Conditions for an energy difference from 2-RDM bounds: 4 electrons in 5 orbitals of the benzenium ion with its C4–H10 bond stretched to 2.40 Å

The benzenium ion (C₆H₇⁺, SMILES C1=C[CH+]C=CC1, with its heavy atoms numbered from the left), with its C4–H10 bond stretched from 1.08 to 2.40 Å. Bond lengths in Å: C2–C3, C3–C4 1.40; C4–C5 1.37. We keep 4 electrons in 5 localized RHF/6-31G* orbitals, and freeze the other 38. Filled in the mean field: 1 = σ(C4–H10), 2 = π(C3–C4–C5). Empty: 3 = π*(C2–C3–C4), 4 = π*(C4–C5), 5 = σ*(C4–H10).

H = Σ h_pq E_pq + ½ Σ (pq|rs)(E_pq E_rs − δ_qr E_ps), where E_pq = a_p†a_q + b_p†b_q, and a and b annihilate up and down electrons. Our bounds are for this finite model, defined by these rounded integrals, with h_pq = h_qp, (pq|rs) = (qp|rs) = (rs|pq) and all others zero. All energies are in millihartree.
h11 = −1596, h22 = −1616, h33 = −1059, h44 = −1235, h55 = −1410, h15 = −239, h23 = −128, h24 = −143, h34 = −32
(11|11) = 444, (11|22) = 304, (11|33) = 247, (11|44) = 285, (11|55) = 446, (22|22) = 415, (22|33) = 335, (22|44) = 411, (22|55) = 294, (33|33) = 494, (33|44) = 273, (33|55) = 240, (44|44) = 494, (44|55) = 277, (55|55) = 489
(12|12) = 13, (13|13) = 6, (14|14) = 12, (15|15) = 177, (23|23) = 62, (24|24) = 107, (25|25) = 9, (34|34) = 22, (35|35) = 5, (45|45) = 9
(11|15) = 32, (11|23) = 45, (11|24) = 63, (11|34) = 44, (22|15) = 109, (22|23) = 45, (22|24) = 29, (22|34) = 35, (33|15) = 78, (33|23) = −65, (33|24) = 58, (33|34) = 10, (44|15) = 100, (44|23) = 65, (44|24) = −47, (44|34) = 20, (55|15) = −16, (55|23) = 44, (55|24) = 60, (55|34) = 43
(12|13) = 8, (12|14) = 11, (12|25) = 10, (12|35) = 7, (12|45) = 10, (13|14) = 8, (13|25) = 6, (13|35) = 5, (13|45) = 7, (14|25) = 9, (14|35) = 7, (14|45) = 10, (15|23) = 28, (15|24) = 39, (15|34) = 27, (23|24) = 5, (23|34) = 22, (24|34) = 36, (25|35) = 6, (25|45) = 8, (35|45) = 6

Let Δ be the energy of the lowest triplet with 4 electrons less that of the lowest singlet with 4, which is a spin gap within these orbitals. The difference of two lower bounds only estimates Δ. A rigorous window takes each lower bound against the other state's upper bound, so its width is the sum of the two gaps. Which conditions narrow it? The variational 2-RDM (two-electron reduced density matrix) lower bound, or bootstrap, is a semidefinite program. Its unknowns are the one- and two-body moments (expectation values), and it minimizes ⟨H⟩ under conditions that the true state meets. The moments that it finds, the minimizer, need not be those of any state. They can be taken real, and averaged over spin rotations and the changes of orbitals' signs that leave H unchanged. For an open shell, averaging over rotations makes the program smaller but the bound weaker. We start with the sum rules ⟨N⟩ = 4, ⟨E_pq N⟩ = 4⟨E_pq⟩ and ⟨S²⟩ = 0 for the singlet, or ⟨N⟩ = 4, ⟨E_pq N⟩ = 4⟨E_pq⟩ and ⟨S²⟩ = 2 for the triplet, and with ⟨O†O⟩ ≥ 0 for every O that removes two electrons (the P condition), adds two (Q) or moves one (G). At each step we try further conditions, going on to larger ones, up to a limit, if none gains much. We shortlist them by their results, and from that list keep for both states the cheapest that narrows the window at least nine tenths as much as the best. Where a cost differs between the states we give the larger.

For orbital 1, say, α1 = a1†a1, β1 = b1†b1, α1′ = 1 − α1, n1 = E11, m1 = 2 − n1, q1 = n1 − 1, S1 is its spin, and z1, s1 and d1 project on zero, single and double occupation. Numbers are computed in floating point unless they are called proved. Proved bounds are rounded outwards. Unproved energies and gains can be off by 1 in their last digit, as we round them so that they add up. Working uses the printed numbers, an expectation value given without working uses the unrounded moments, and a 0 may be a small number rounded.

The upper bounds come from trial states. Their main configurations are given as the number of electrons in each orbital, with their weights rounded down.
With 4 electrons, the lowest singlet eigenvector is at −4467.923, with 22000 84.0%, 02002 12.6%, 20020 1.6%, 11011 0.48%, 12001 0.31%, 20200 0.27%.
With 4 electrons, the lowest triplet eigenvector is at −4401.245, with 12001 96.7%, 10021 1.9%, 11011 0.48%, 10201 0.33%, 21010 0.28%, 01012 0.07%.
They put Δ at 66.678.

Step 1. P, Q and G leave gaps of 2.596 and 5.875. So the difference of the two lower bounds has an error of −3.279, and the window on Δ has width 8.471.

We look at the singlet. We show a few of the moments, rounded, in units of 10⁻⁴. We mostly pick ones that differ a lot from the trial state's, or that a test below depends on.
moment | meaning | trial state | minimizer
n5 | electrons in σ*(C4–H10) | 2694 | 2685
m1m2 | holes in σ(C4–H10) times holes in π(C3–C4–C5) | 193 | 376
m1n4 | holes in σ(C4–H10) times electrons in π*(C4–C5) | 164 | 294
m1n5 | holes in σ(C4–H10) times electrons in σ*(C4–H10) | 5292 | 5319
m2n5 | holes in π(C3–C4–C5) times electrons in σ*(C4–H10) | 194 | 335
E42² | a pair from π(C3–C4–C5) to π*(C4–C5) | −2714 | −2855
E51E42 | electrons from σ(C4–H10) to σ*(C4–H10) and from π(C3–C4–C5) to π*(C4–C5) | −705 | −1045
Against the trial state, the minimizer changes the terms of H that move no electrons by +2.90. Among the others, it saves most on moving two electrons from σ(C4–H10) and π(C3–C4–C5) to π*(C4–C5) and σ*(C4–H10) (−2.66), then a pair from π(C3–C4–C5) to π*(C4–C5) (−1.51).

To find the numbered tests, we scan thousands of simple inequalities at the minimizer, and pick a few that it breaks, favouring short ones with a large estimated gain.

(1) X = m1 − n5, or 2 less the electrons in σ(C4–H10) and σ*(C4–H10), takes integer values, so X² ≥ X.
⟨X⟩ = ⟨m1 − n5⟩ = 2707 − 2685 = 22
⟨X²⟩ = ⟨m1 + n5 + 2 z1 + 2 d5 − 2 m1n5⟩ = 2707 + 2685 + 2(1323) + 2(1304) − 2(5319) = 8
⟨½X(X − 1)⟩ = ½(8) − ½(22) = −7, which is impossible. The trial state gives 2.1. Mixing in 7/9.1 ≈ 77% of the trial state would repair it, so alone it can close at most that much of the gap.

We look at the triplet.
moment | meaning | trial state | minimizer
s1 | σ(C4–H10) singly occupied | 9962 | 9259
s5 | σ*(C4–H10) singly occupied | 9962 | 9266
z2 | π(C3–C4–C5) empty | 233 | 385
S2·S5 | spin correlation of π(C3–C4–C5) and σ*(C4–H10) | 3 | 193
E42² | a pair from π(C3–C4–C5) to π*(C4–C5) | −2759 | −3558
Against the trial state, the minimizer changes the terms of H that move no electrons by +14.78. Among the others, it saves most on moving a pair from π(C3–C4–C5) to π*(C4–C5) (−8.54), then a pair from σ(C4–H10) to σ*(C4–H10) (−7.73).

(2) An odd number of electrons in σ*(C4–H10) leaves a net spin. With Y = q5 and T = 2 S2 − S5, Y + 2Tz is odd, so its square is at least 1, and averaging over rotations gives 3Y² + 4T² ≥ 3.
⟨Y²⟩ = ⟨1 − s5⟩ = 10000 − 9266 = 734
⟨T²⟩ = ⟨3 s2 + ¾ s5 − 4 S2·S5⟩ = 3(106) + ¾(9266) − 4(193) = 6495.5
⟨3Y² + 4T² − 3⟩ = 3(734) + 4(6495.5) − 30000 = −1816, which is impossible. The trial state gives 1055.

(3) The spin of σ*(C4–H10) can couple to π(C3–C4–C5) only while that holds one electron, and S2·S5 is −¾ in a singlet and ¼ in a triplet. So S2·S5 ≤ ¼ s2.
⟨¼ s2 − S2·S5⟩ = ¼(106) − 193 = −166.5, which is impossible. The trial state gives 19.8.

Erdahl's T1 condition is ⟨O†O + OO†⟩ ≥ 0 for any sum O of products of three annihilators. The three-body terms cancel. T2 is like T1, but for products of a creator followed by two annihilators. Braces limit O to some orbitals. Three sets in braces give the orbitals for each of O's three factors. Doublet or quartet limits O to that spin. We can ask that a few orbitals have a positive reduced density matrix, with only the electron numbers and spins that the other orbitals can complete. Its higher moments are new unknowns, shared with any other condition on those orbitals.
A condition's cost is its number of Lagrange multipliers: one for an equation or inequality, and r(r + 1)/2 for each spin block with r rows, which makes 1000 for P, Q and G. Its gain is the rise in the bound when we add it and solve again.
To search for good orbitals for a type of condition, we estimate the gains of many choices for one state, solve with up to three of the most promising, and list the best for that state. Other candidates may just take the orbitals of a numbered test. In all we solve with 14 conditions, and list 9.
condition | cost | singlet's gain | triplet's gain | error | width
(1) alone | 1 | 0.052 | 0.000 | −3.331 | 8.419
(1) for every choice of orbitals | 10 | 0.052 | 0.000 | −3.331 | 8.419
doublet T2 on {1,5}†{2}{4} | 10 | 0.001 | 2.626 | −0.654 | 5.844
T2 on {2}†{2}{1,5} | 13 | 0.020 | 1.670 | −1.629 | 6.781
T1 on {2}{4}{1,5} | 13 | 0.000 | 2.509 | −0.770 | 5.962
density matrix of {2,5} | 15 | 0.041 | 1.280 | −2.040 | 7.150
(3) for every choice of orbitals | 20 | 0.041 | 2.491 | −0.829 | 5.939
T2 on {2,5} | 39 | 0.014 | 1.145 | −2.148 | 7.312
density matrix of {1,2,4} | 91 | 0.201 | 3.717 | +0.237 | 4.553
We keep the density matrix of {1,2,4}, and the gaps become 2.395 and 2.158.

Step 2. The singlet has the larger gap.
moment | meaning | trial state | minimizer
m1m2 | holes in σ(C4–H10) times holes in π(C3–C4–C5) | 193 | 303
m1n4 | holes in σ(C4–H10) times electrons in π*(C4–C5) | 164 | 247
m2n4 | holes in π(C3–C4–C5) times electrons in π*(C4–C5) | 824 | 924
E21E54 | electrons from σ(C4–H10) to π(C3–C4–C5) and from π*(C4–C5) to σ*(C4–H10) | −677 | −851
E51E42 | electrons from σ(C4–H10) to σ*(C4–H10) and from π(C3–C4–C5) to π*(C4–C5) | −705 | −1001

The negative eigenvalues of the whole T1 matrix, over spin orbitals, add up to −412 in those units, with most weight on products of the orbitals 124 (18%), 125 (14%), 145 (12%) and 245 (8%). Those of T2 add up to −3319, led by 5†15 (5%), 2†12 (5%), 2†25 (5%) and 1†15 (5%).

(4) This tests the amplitude for moving two electrons from σ(C4–H10) and π*(C4–C5) to π(C3–C4–C5) and σ*(C4–H10) with the T2 operators u = E21a5, v = E25a1 and w = E45a5, writing (u,v) for ⟨u†v + vu†⟩.
(u,u) = ⟨m1 − ½ m1m2 − ½ m1n5 + ½ m2n5 − 2 S1·S2⟩ = 2708 − ½(303) − ½(5306) + ½(250) − 2(−28) = 84.5
(v,v) = ⟨m1 − ½ m1m2 − ½ m1n5 + ½ m2n5 − 2 S2·S5⟩ = 2708 − ½(303) − ½(5306) + ½(250) − 2(16) = −3.5, which is already impossible
(w,w) = ⟨½ n4 + d5 − ½ n4n5⟩ = ½(480) + 1302 − ½(223) = 1430.5
(u,v) = ⟨−½ m1 + ¼ m1m2 + ¼ m1n5 − ¼ m2n5 + S1·S2 − S1·S5 + S2·S5⟩ = −½(2708) + ¼(303) + ¼(5306) − ¼(250) + (−28) − (−34) + 16 = 7.75
(u,w) = ⟨½ E21E54⟩ = ½(−851) = −425.5
(v,w) = ⟨−½ E21E54 − ½ E51E24⟩ = −½(−851) − ½(520) = 165.5
For O = 3u − 2v + w, (O,O) = 9(84.5) + 4(−3.5) + 1430.5 − 12(7.75) + 6(−425.5) − 4(165.5) = −1131, which is impossible. The trial state gives 591.

(5) An odd number of electrons in π*(C2–C3–C4) and π*(C4–C5) leaves a net spin. With Y = 2 m2 − n3 − n4 − 1 and T = S3 − S4, Y + 2Tz is odd, so 3Y² + 4T² ≥ 3.
⟨Y²⟩ = ⟨1 + 3 n3 + 3 n4 + 8 z2 + 2 d3 + 2 d4 − 4 m2n3 − 4 m2n4 + 2 n3n4⟩ = 9904
⟨T²⟩ = ⟨¾ s3 + ¾ s4 − 2 S3·S4⟩ = 49
⟨3Y² + 4T² − 3⟩ = 3(9904) + 4(49) − 30000 = −92, which is impossible. The trial state gives 91. So alone it can close at most 92/183 ≈ 50% of the gap.

T2′ extends T2 by letting each of its two squares add its own single annihilators, on any of the same orbitals, to O.
We solve with 21 conditions, and list 11. From a long list like this one we also drop some at random, but never the best of all for that state.
condition | cost | singlet's gain | triplet's gain | error | width
(5) alone | 1 | 0.009 | 0.012 | +0.240 | 4.532
(4) with any coefficients | 6 | 0.240 | 0.029 | +0.026 | 4.284
T2 on {2,4}†{5}{1,5} | 24 | 0.334 | 0.133 | +0.036 | 4.086
T1 on {5}{1,5}{2,4} | 24 | 0.181 | 0.030 | +0.086 | 4.342
(5) for every choice of orbitals | 30 | 0.009 | 0.012 | +0.240 | 4.532
T2 on {1,2} | 39 | 0.000 | 0.000 | +0.237 | 4.553
T2 on {2,3,4}†{5}{1,5} | 51 | 0.477 | 0.191 | −0.049 | 3.885
T1 on {4}{1,5}{1,2,4,5} | 61 | 0.000 | 0.312 | +0.549 | 4.241
T2′ on {2,4}†{1}{5} | 81 | 0.054 | 0.023 | +0.206 | 4.476
T2′ on {2,5} | 81 | 0.001 | 0.012 | +0.248 | 4.540
T2 on {2,3,4}†{1,5}{1,5} | 84 | 1.148 | 0.403 | −0.508 | 3.002
We keep T2 on {2,3,4}†{1,5}{1,5}, and the gaps become 1.247 and 1.755. The window is narrower, but the two errors cancel less well than before.

Step 3. The triplet has the larger gap.
moment | meaning | trial state | minimizer
s5 | σ*(C4–H10) singly occupied | 9962 | 9872
m2n4 | holes in π(C3–C4–C5) times electrons in π*(C4–C5) | 878 | 987
S4·S5 | spin correlation of π*(C4–C5) and σ*(C4–H10) | −19 | 37
E42² | a pair from π(C3–C4–C5) to π*(C4–C5) | −2759 | −2894
E52E21 | electrons from π(C3–C4–C5) to σ*(C4–H10) and from σ(C4–H10) to π(C3–C4–C5) | 38 | −82

(6) This tests the amplitude for moving an electron from σ(C4–H10) to σ*(C4–H10) with the T1 operators u = a1b2a4, v = a2a4b5 and w = b2a4a5.
(u,u) = ⟨α1β2α4 + α1′β2′α4′⟩ = ⟨¼ m2 + ¼ n4 − ¼ q1m2 + ¼ q1n4 − ¼ m2n4 − ⅓ S1·S2 + ⅓ S1·S4 − ⅓ S2·S4⟩ = 18
(v,v) = ⟨α2α4β5 + α2′α4′β5′⟩ = ⟨¼ m2 + ¼ n4 − ¼ m2n4 − ¼ m2q5 + ¼ n4q5 + ⅓ S2·S4 − ⅓ S2·S5 − ⅓ S4·S5⟩ = 36
(w,w) = ⟨β2α4α5 + β2′α4′α5′⟩ = ⟨¼ m2 + ¼ n4 − ¼ m2n4 − ¼ m2q5 + ¼ n4q5 − ⅓ S2·S4 − ⅓ S2·S5 + ⅓ S4·S5⟩ = 53
(u,v) = ⟨−a2†b5†b2a1⟩ = ⟨⅙ E51m2 − ⅓ E52E21⟩ = 30
(u,w) = ⟨−a5†a1β2′ + a5†a1α4⟩ = ⟨−⅓ E51m2 + ⅙ E51n4 + ⅙ E52E21 − ⅙ E41E54⟩ = −27
(v,w) = ⟨−a2†b5†b2a5⟩ = ⟨⅔ S2·S5⟩ = 26
For O = 3u − 2v + 2w, (O,O) = 9(18) + 4(36) + 4(53) − 12(30) + 12(−27) − 8(26) = −374, which is impossible. The trial state gives 647.

(7) This tests the amplitude for moving an electron from σ(C4–H10) to σ*(C4–H10) with the T2 operators u = E52a4, v = E12a4 and w = E54a4.
(u,u) = ⟨½ m2 + ½ n4 − ½ m2n4 + ½ m2q5 − ½ n4q5 − 2 S2·S5⟩ = −24, which is already impossible
(v,v) = ⟨½ m2 + ½ n4 + ½ q1m2 − ½ q1n4 − ½ m2n4 − 2 S1·S2⟩ = 107
(w,w) = ⟨½ − ½ n4 + ½ q5 + d4 − ½ n4q5⟩ = 4941
(u,v) = ⟨−½ E51n4 + E52E21⟩ = −81
(u,w) = ⟨½ E42n4 + ½ E52E45⟩ = −209
(v,w) = ⟨½ E12E45⟩ = −351
For O = 9u + 5v + w, (O,O) = 81(−24) + 25(107) + 4941 + 90(−81) + 18(−209) + 10(−351) = −8890, which is impossible. The trial state gives 9854.

We solve with 17 conditions, and list 9.
condition | cost | singlet's gain | triplet's gain | error | width
(7) with any coefficients | 6 | 0.000 | 0.148 | −0.360 | 2.854
(6) with any coefficients | 6 | 0.000 | 0.058 | −0.450 | 2.944
T1 on {2}{4}{1,5} | 13 | 0.000 | 0.083 | −0.425 | 2.919
doublet T2 on {2}†{1,5}{2,4} | 36 | 0.000 | 0.282 | −0.226 | 2.720
T2 on {2,5} | 39 | 0.000 | 0.001 | −0.507 | 3.001
density matrix of {2,4,5} | 91 | 0.040 | 0.390 | −0.158 | 2.572
(7) for every choice of orbitals | 120 | 0.000 | 0.129 | −0.379 | 2.873
T2′ on {3,4}†{2}{2,3,4} | 146 | 0.015 | 0.012 | −0.511 | 2.975
T2 on {2,4}†{1,5}{2,4} | 172 | 0.088 | 0.837 | +0.241 | 2.077
We keep T2 on {2,4}†{1,5}{2,4}, and the gaps become 1.159 and 0.918.

Step 4. The singlet has the larger gap.
moment | meaning | trial state | minimizer
m1n3 | holes in σ(C4–H10) times electrons in π*(C2–C3–C4) | 33 | 73
m2n4 | holes in π(C3–C4–C5) times electrons in π*(C4–C5) | 824 | 877
n3n4 | electrons in π*(C2–C3–C4) times electrons in π*(C4–C5) | 5 | 42
E21² | a pair from σ(C4–H10) to π(C3–C4–C5) | 56 | 145
E51E42 | electrons from σ(C4–H10) to σ*(C4–H10) and from π(C3–C4–C5) to π*(C4–C5) | −705 | −828

(8) This tests the amplitude for moving a pair from π(C3–C4–C5) to π*(C2–C3–C4) with the T1 operators u = a2b2a4, v = a1b1a4 and w = a3b3a4.
(u,u) = ⟨α2β2α4 + α2′β2′α4′⟩ = ⟨½ n4 + z2 − ½ m2n4⟩ = ½(460) + 238 − ½(877) = 29.5
(v,v) = ⟨α1β1α4 + α1′β1′α4′⟩ = ⟨½ n4 + z1 − ½ m1n4⟩ = ½(460) + 1300 − ½(158) = 1451
(w,w) = ⟨α3β3α4 + α3′β3′α4′⟩ = ⟨1 − n3 − ½ n4 + d3 + ½ n3n4⟩ = 10000 − 100 − ½(460) + 36 + ½(42) = 9727
(u,v) = ⟨a2†b2†b1a1⟩ = ⟨½ E21²⟩ = ½(145) = 72.5
(u,w) = ⟨a3†b3†b2a2⟩ = ⟨½ E32²⟩ = ½(−1161) = −580.5
(v,w) = ⟨a3†b3†b1a1⟩ = ⟨½ E31²⟩ = ½(−127) = −63.5
For O = 18u − v + w, (O,O) = 324(29.5) + 1451 + 9727 − 36(72.5) + 36(−580.5) − 2(−63.5) = −2645, which is impossible. The trial state gives 1616.

We solve with 26 conditions, and list 11.
condition | cost | singlet's gain | triplet's gain | error | width
(8) with any coefficients | 6 | 0.051 | 0.026 | +0.216 | 2.000
T2 on {1,2} | 39 | 0.000 | 0.000 | +0.241 | 2.077
T1 on {4}{1,2,3}{1,2,3} | 51 | 0.066 | 0.060 | +0.235 | 1.951
density matrix of {2,3,4} | 91 | 0.245 | 0.232 | +0.228 | 1.600
T2′ on {3}†{1,5}{2,3} | 146 | 0.000 | 0.053 | +0.294 | 2.024
doublet T2 on {3,4}†{2,3,4}{2,3,4} | 171 | 0.061 | 0.039 | +0.219 | 1.977
T2 on {3,4}†{1,5}{2,4} | 172 | 0.035 | 0.000 | +0.206 | 2.042
T1 on {1,2,3,4} | 220 | 0.195 | 0.176 | +0.222 | 1.706
T2 on {2,3,4} | 423 | 0.125 | 0.100 | +0.216 | 1.852
quartet T2 on {1,2,4}†{1,3,4,5}{2,3,4,5} | 465 | 0.267 | 0.006 | −0.020 | 1.804
density matrix of {1,2,3,5} | 475 | 0.543 | 0.403 | +0.101 | 1.131
We keep the density matrix of {1,2,3,5}, and the gaps become 0.616 and 0.515.

Step 5. The singlet has the larger gap.
moment | meaning | trial state | minimizer
m2 | holes in π(C3–C4–C5) | 523 | 544
n4 | electrons in π*(C4–C5) | 441 | 456
z1 | σ(C4–H10) empty | 1301 | 1296
E12E54 | electrons from π(C3–C4–C5) to σ(C4–H10) and from π*(C4–C5) to σ*(C4–H10) | −20 | −60
E51E42 | electrons from σ(C4–H10) to σ*(C4–H10) and from π(C3–C4–C5) to π*(C4–C5) | −705 | −828

(9) This tests the amplitude for moving two electrons from π(C3–C4–C5) and π*(C4–C5) to σ(C4–H10) and σ*(C4–H10) with the T1 operators u = a1b1a5, v = a1b2a4 and w = a1a2b4.
(u,u) = ⟨α1β1α5 + α1′β1′α5′⟩ = ⟨½ n5 + z1 − ½ m1n5⟩ = ½(2687) + 1296 − ½(5273) = 3
(v,v) = ⟨α1β2α4 + α1′β2′α4′⟩ = ⟨½ n4 + ¼ m1m2 − ¼ m1n4 − ¼ m2n4 − ⅓ S1·S2 + ⅓ S1·S4 − ⅓ S2·S4⟩ = ½(456) + ¼(187) − ¼(155) − ¼(848) − ⅓(−46) + ⅓(2) − ⅓(−9) = 43
(w,w) = ⟨α1α2β4 + α1′α2′β4′⟩ = ⟨½ n4 + ¼ m1m2 − ¼ m1n4 − ¼ m2n4 + ⅓ S1·S2 − ⅓ S1·S4 − ⅓ S2·S4⟩ = ½(456) + ¼(187) − ¼(155) − ¼(848) + ⅓(−46) − ⅓(2) − ⅓(−9) = 11
(u,v) = ⟨a5†b1†b2a4⟩ = ⟨⅓ E12E54 + ⅙ E52E14⟩ = ⅓(−60) + ⅙(16) ≈ −17.3
(u,w) = ⟨−a5†b1†b4a2⟩ = ⟨−⅙ E12E54 − ⅓ E52E14⟩ = −⅙(−60) − ⅓(16) ≈ 4.7
(v,w) = ⟨−a2†b4†b2a4⟩ = ⟨⅔ S2·S4⟩ = ⅔(−9) = −6
For O = 6u + 2v − w, (O,O) = 36(3) + 4(43) + 11 + 24(−17.3) − 12(4.7) − 4(−6) ≈ −157, which is impossible. The trial state gives 94.

We solve with 18 conditions, and list 11.
condition | cost | singlet's gain | triplet's gain | error | width
T2′ on {1,2}†{1}{4,5} | 146 | 0.011 | 0.000 | +0.090 | 1.120
T1 on {1,2,4,5} | 220 | 0.029 | 0.009 | +0.081 | 1.093
density matrices of {1,3,4}, {1,4,5}, {2,3,4} and {2,4,5} | 364 | 0.066 | 0.135 | +0.170 | 0.930
T2 on {1,2,3} | 423 | 0.000 | 0.000 | +0.101 | 1.131
T2 on {1,2,3,4}†{1,4}{1,5} | 484 | 0.041 | 0.000 | +0.060 | 1.090
T1 on {1,5}{1,2,4,5}{2,3,4,5} | 510 | 0.073 | 0.040 | +0.068 | 1.018
T2 on {2,3,4}†{1,4}{1,2,4,5} | 786 | 0.094 | 0.000 | +0.007 | 1.037
quartet T2 on {1,2,3,4}†{1,3,4,5}{2,3,4,5} | 820 | 0.292 | 0.024 | −0.167 | 0.815
all of T1 | 875 | 0.172 | 0.075 | +0.004 | 0.884
doublet T2 on {1,2,3,4}†{1,4}{1,2,5} | 990 | 0.102 | 0.004 | +0.003 | 1.025
T2 on {1,2,3,4}†{1,4}{1,2,3,4,5} | 2486 | 0.142 | 0.022 | −0.019 | 0.967
We keep quartet T2 on {1,2,3,4}†{1,3,4,5}{2,3,4,5}, and the gaps become 0.324 and 0.491. The window is narrower, but the two errors cancel less well than before.

For comparison, P, Q and G would leave 0.864 and 1.134 with all of T1 at a cost of 875, or 0.051 and 0.096 with all of T2′ at a cost of 10455.

For the member of the multiplet with Sz = S, which S₊ annihilates, instead of the average over rotations, P, Q and G alone would cost 2795 and leave an energy gap of 0.000 for the triplet.

For the conditions that we kept, the Lagrange multipliers write H as a constant plus terms with nonnegative expectation values (a sum-of-squares certificate, too long to print). Rounding them and the trial states, checking in exact arithmetic and rounding the result outwards proves −4468.248 ≤ E(singlet) ≤ −4467.923 and −4401.737 ≤ E(triplet) ≤ −4401.244.
So 66.186 ≤ Δ ≤ 67.004.